Bound states of a network with seven attractive vertices and three leads

The wires are HJ, IK, KL of length 1; AB, AD, BC, CF, DE, DG, EG, FH, FI, HI, IJ of length 2. Half-infinite leads start at B, D and I. A continuous ψ has the energy ∫ψ′² + Σαψ(vertex)², with α = −3 at A, B and E; α = −2 at D, G, K and L; α = 0 at I; α = 2 at C, F, H and J. Count the levels λ = −κ² below the continuum, and bound them.

Bounds on λ and κ are rounded outwards (lower ones down, upper ones up), and for the supersolution κ coth κℓ is rounded down and κ/sinh κℓ up. Percentages and factors come from the printed bounds, and are rounded up.

For given vertex values, named after the vertices, the least energy is approached with ψ linear on the wires and nearly constant on the leads:

−2A² − 2B² + 3C² − D²/2 − 2E² + 7F²/2 − G² + 4H² + 5I²/2 + 7J²/2 − L² − AB − AD − BC − CF − DE − DG − EG − FH − FI − HI − 2HJ − IJ − 2IK − 2KL
= −(L + K)² + (K − I)² − 2(A + B/4 + D/4)² − (15/8)(B + 4C/15 − D/15)² + (47/15)(C − D/94 − 15F/94)² − 2(E + D/4 + G/4)² − (7/8)(G + 3D/7)² − (107/1316)(D + 7F/107)² + (366/107)(F − 107H/732 − 107I/732)² + (5749/1464)(H − 839I/5749 − 1464J/5749)² + (15445/11498)(I − 7427J/15445)² + (45327/15445)J².

With six negative squares, there are exactly six negative levels.

Cutting every wire at its midpoint lowers all levels, and forcing ψ = 0 at a vertex's neighbours raises the lowest. Either way, each attractive vertex is left at the centre of a star, whose κ solves one equation.

vertex | cut star | pinned star
A, E | κ[2 tanh(κ)] = 3, κ ≤ 1.622 | κ[2 coth(2κ)] = 3, κ ≥ 1.49
B | κ[1 + 2 tanh(κ)] = 3, κ ≤ 1.141 | κ[1 + 2 coth(2κ)] = 3, κ ≥ 0.972
D | κ[1 + 3 tanh(κ)] = 2, κ ≤ 0.708 | κ[1 + 3 coth(2κ)] = 2, κ ≥ 0.311
G | κ[2 tanh(κ)] = 2, κ ≤ 1.2 | κ[2 coth(2κ)] = 2, κ ≥ 0.957
K | κ[2 tanh(κ/2)] = 2, κ ≤ 1.544 | unbound: Σ1/ℓ = 2 ≥ 2
L | κ[tanh(κ/2)] = 2, κ ≤ 2.4 | κ[coth(κ)] = 2, κ ≥ 1.91

So −5.76 ≤ λ₁ ≤ −3.64.

For given vertex values, the least energy plus κ²∫ψ² is a quadratic form. Its matrix Q has the diagonal α + κ×(leads) + Σκ coth κℓ and the off-diagonals −κ/sinh κℓ. At κ = 2.07, (κ coth κℓ, κ/sinh κℓ) is (2.136, 0.531) for ℓ = 1; (2.071, 0.066) for ℓ = 2. Rounded down and applied to (1, 1, 1, 1, 1, 1, 1, 1, 1, 1, 5, 20), Q gives

A: 1.142×1 − 0.066×(1 + 1) = 1.01
B: 3.212×1 − 0.066×(1 + 1) = 3.08
C: 6.142×1 − 0.066×(1 + 1) = 6.01
D: 6.283×1 − 0.066×(1 + 1 + 1) = 6.085
E: 1.142×1 − 0.066×(1 + 1) = 1.01
F: 8.213×1 − 0.066×(1 + 1 + 1) = 8.015
G: 2.142×1 − 0.066×(1 + 1) = 2.01
H: 8.278×1 − 0.066×(1 + 1) − 0.531×1 = 7.615
I: 10.419×1 − 0.066×(1 + 1 + 1) − 0.531×5 = 7.566
J: 6.207×1 − 0.531×1 − 0.066×1 = 5.61
K: 2.272×5 − 0.531×(1 + 20) = 0.209
L: 0.136×20 − 0.531×5 = 0.065

Such a positive vector with no negative row (a supersolution) makes Q positive semidefinite, so λ₁ ≥ −4.2849. In general Q has one negative pivot for each level below −κ². Take the pivots from A to L.

At κ = 2.06 they are 1.12, 3.18, 6.12, 6.24, 1.12, 8.18, 2.12, 8.25, 10.4, 6.15, 2.23, 0.00018, and at 2.059 the negative one is L's −0.00096, so −4.2436 ≤ λ₁ ≤ −4.2394.
At κ = 1.509 they are 0.032, 0.867, 5.01, 2.86, 0.025, 6.54, 0.049, 6.69, 7.72, 5.10, 1.26, −0.725, and at 1.508 the negative ones are G's −0.068 and L's −0.73, so −2.2771 ≤ λ₂ ≤ −2.2740.
At κ = 1.502 they are 0.019, 0.335, 4.95, −1.40, 0.035, 6.52, 0.522, 6.67, 7.68, 5.09, 1.25, −0.737, and at 1.501 the negative ones are D's −6.7, G's −0.038 and L's −0.74, so −2.2561 ≤ λ₃ ≤ −2.2530.
At κ = 0.952 they are −1.01, 0.026, 0.726, 0.539, −1.17, 4.64, 0.0018, 5.22, 5.15, 4.11, 0.425, −2.47, and at 0.951 the negative ones are A's −1.0, D's −1.6, E's −0.96 and L's −2.5, so −0.9064 ≤ λ₄ ≤ −0.9044.
At κ = 0.922 they are −1.06, −0.055, 5.57, 2.01, −1.11, 4.89, 0.00090, 5.19, 5.06, 4.07, 0.386, −2.70, and at 0.921 the negative ones are A's −1.1, B's −0.058, E's −1.1, G's −0.00091 and L's −2.7, so −0.8501 ≤ λ₅ ≤ −0.8482.
At κ = 0.0716 they are −1.99, −1.80, 3.14, −0.285, −1.12, 3.43, 0.00017, 3.92, 2.40, 3.07, −0.436, 1.29, and at 0.0715 the negative ones are A's −2.0, B's −1.8, D's −0.29, E's −1.1, G's −0.00051 and K's −0.43, so −0.005127 ≤ λ₆ ≤ −0.005112.

Against those upper bounds, κ² of the deepest cut stars overstates the binding energies by at most 36%, 16%, 17%, a factor of 2.7, 70% and a factor of 255, and the supersolution, with κ set just above the numerical ground state's, overstates the first by at most 1.1%.